Width of the third band of the optical superlattice −1.5 cos 2x + 2 cos 4x − 3 cos 6x

An atom on the infinite line has H = −d²/dx² + V with V = −1.5 cos 2x + 2 cos 4x − 3 cos 6x, of period π, in recoil units. Bound the width of band 3, counting the lowest as 1.

Bounds are rounded outwards (lower ones down, upper ones up). Percentages, and bounds on the width for this V, come from the printed numbers.

V is even, so by Floquet theory gap n lies between the levels aₙ and bₙ that grow out of cos nx and sin nx. Band 3 runs from max(a₂, b₂) to min(a₃, b₃), and bounding all four as below shows that these are a₂ and a₃. Subdividing the period proves V ≥ v = −3.63, against −6.5 from the amplitudes alone.

a₂ is the second level among 1, cos 2x, cos 4x, …, where
V × 1 = −1.5 cos 2x + 2 cos 4x − 3 cos 6x
V cos 2x = −0.75 + cos 2x − 2.25 cos 4x + cos 6x − 1.5 cos 8x
V cos 4x = 1 − 2.25 cos 2x − 0.75 cos 6x + cos 8x − 1.5 cos 10x
Twice the mean of f(H − E)g, for f and g up to cos 4x, is the matrix

  [−2E, −1.5, 2]
  [−1.5, 5 − E, −2.25]
  [2, −2.25, 16 − E]

At E = 4.68 its pivots in Gaussian elimination (exact in sign) are −9.36, 0.560 and −0.0437. As two are negative, min–max gives a₂ < 4.68. On the omitted waves H − E ≥ q² + v − E, where q ≥ 6 is the wave number. So the Schur complement is at least the matrix minus Σ uuᵀ/(q² + v − E), with u each wave's column of couplings. For the lower bound take E = 4.6:

omitted | u | denominator
cos 6x | (−3, 1, −0.75) | 36 − 3.63 − 4.6 = 27.77
cos 8x | (0, −1.5, 1) | 64 − 3.63 − 4.6 = 55.77
cos 10x | (0, 0, −1.5) | 100 − 3.63 − 4.6 = 91.77

The entries that change are
(1, 1): −9.2 − 9/27.77 ≈ −9.524091
(1, 2): −1.5 + 3/27.77 ≈ −1.391970
(1, 3): 2 − 2.25/27.77 ≈ 1.918977
(2, 2): 0.4 − 1/27.77 − 2.25/55.77 ≈ 0.323646
(2, 3): −2.25 + 0.75/27.77 + 1.5/55.77 ≈ −2.196096
(3, 3): 11.4 − 0.5625/27.77 − 1/55.77 − 2.25/91.77 ≈ 11.337296

The pivots become −9.52, 0.527 and 0.0876. As only one is negative, a₂ ≥ 4.6.

a₃ is the second level among cos x, cos 3x, cos 5x, …, where
V cos x = −0.75 cos x + 0.25 cos 3x − 0.5 cos 5x − 1.5 cos 7x
V cos 3x = 0.25 cos x − 1.5 cos 3x − 0.75 cos 5x + cos 7x − 1.5 cos 9x
V cos 5x = −0.5 cos x − 0.75 cos 3x − 0.75 cos 7x + cos 9x − 1.5 cos 11x
Up to cos 5x the matrix is

  [0.25 − E, 0.25, −0.5]
  [0.25, 7.5 − E, −0.75]
  [−0.5, −0.75, 25 − E]

At E = 7.48 its pivots are −7.23, 0.0286 and −3.00. As two are negative, a₃ < 7.48. For the lower bound take E = 7.42:

omitted | u | denominator
cos 7x | (−1.5, 1, −0.75) | 49 − 3.63 − 7.42 = 37.95
cos 9x | (0, −1.5, 1) | 81 − 3.63 − 7.42 = 69.95
cos 11x | (0, 0, −1.5) | 121 − 3.63 − 7.42 = 109.95

The entries that change are
(1, 1): −7.17 − 2.25/37.95 ≈ −7.22929
(1, 2): 0.25 + 1.5/37.95 ≈ 0.28953
(1, 3): −0.5 − 1.125/37.95 ≈ −0.52964
(2, 2): 0.08 − 1/37.95 − 2.25/69.95 ≈ 0.02148
(2, 3): −0.75 + 0.75/37.95 + 1.5/69.95 ≈ −0.70879
(3, 3): 17.58 − 0.5625/37.95 − 1/69.95 − 2.25/109.95 ≈ 17.53042

The pivots become −7.23, 0.0331 and 1.46. As only one is negative, a₃ ≥ 7.42.

So 2.74 ≤ a₃ − a₂ ≤ 2.88. With other numbers of waves in each sector:

waves | a₂ | a₃ | uncertainty/width | time
2 | [4.36, 5.22] | [7.410, 7.509] | 34% | 2 ms
3 | [4.603, 4.679] | [7.422, 7.476] | 4.6% | 2 ms
4 | [4.609, 4.638] | [7.425, 7.455] | 2.1% | 2 ms
5 | [4.6112, 4.6128] | [7.42671, 7.42683] | 0.061% | 2 ms
6 | [4.611321, 4.611363] | [7.426714, 7.426735] | 0.0022% | 2 ms
7 | [4.6113223, 4.6113264] | [7.4267147, 7.4267186] | 0.00028% | 3 ms

The width therefore lies in [2.8153883, 2.8153963], about 56% of the free value 9 − 4.

A band's Wannier function is centred on x = 0 if its two edges have the same parity, and on π/2 otherwise (Kohn, Zak). Certified with up to 24 waves, and rounded outwards:

band | bottom | top | centre
1 | a₀ ≥ −0.38 | a₁ ≤ 0.19 | 0
2 | b₁ ≥ 1.15 | b₂ ≤ 2.89 | 0
3 | a₂ ≥ 4.61 | a₃ ≤ 7.43 | 0
4 | b₃ ≥ 10.67 | b₄ ≤ 15.98 | 0
5 | a₄ ≥ 16.47 | a₅ ≤ 24.98 | 0

Changing one amplitude:

amplitude of cos 6x | width of band 3
3 | [2.78, 2.79]
0 | [3.85, 3.86]
−1.5 | [3.29, 3.30]
−3 | [2.81, 2.82]
−6 | [2.07, 2.08]
−9 | [1.55, 1.56]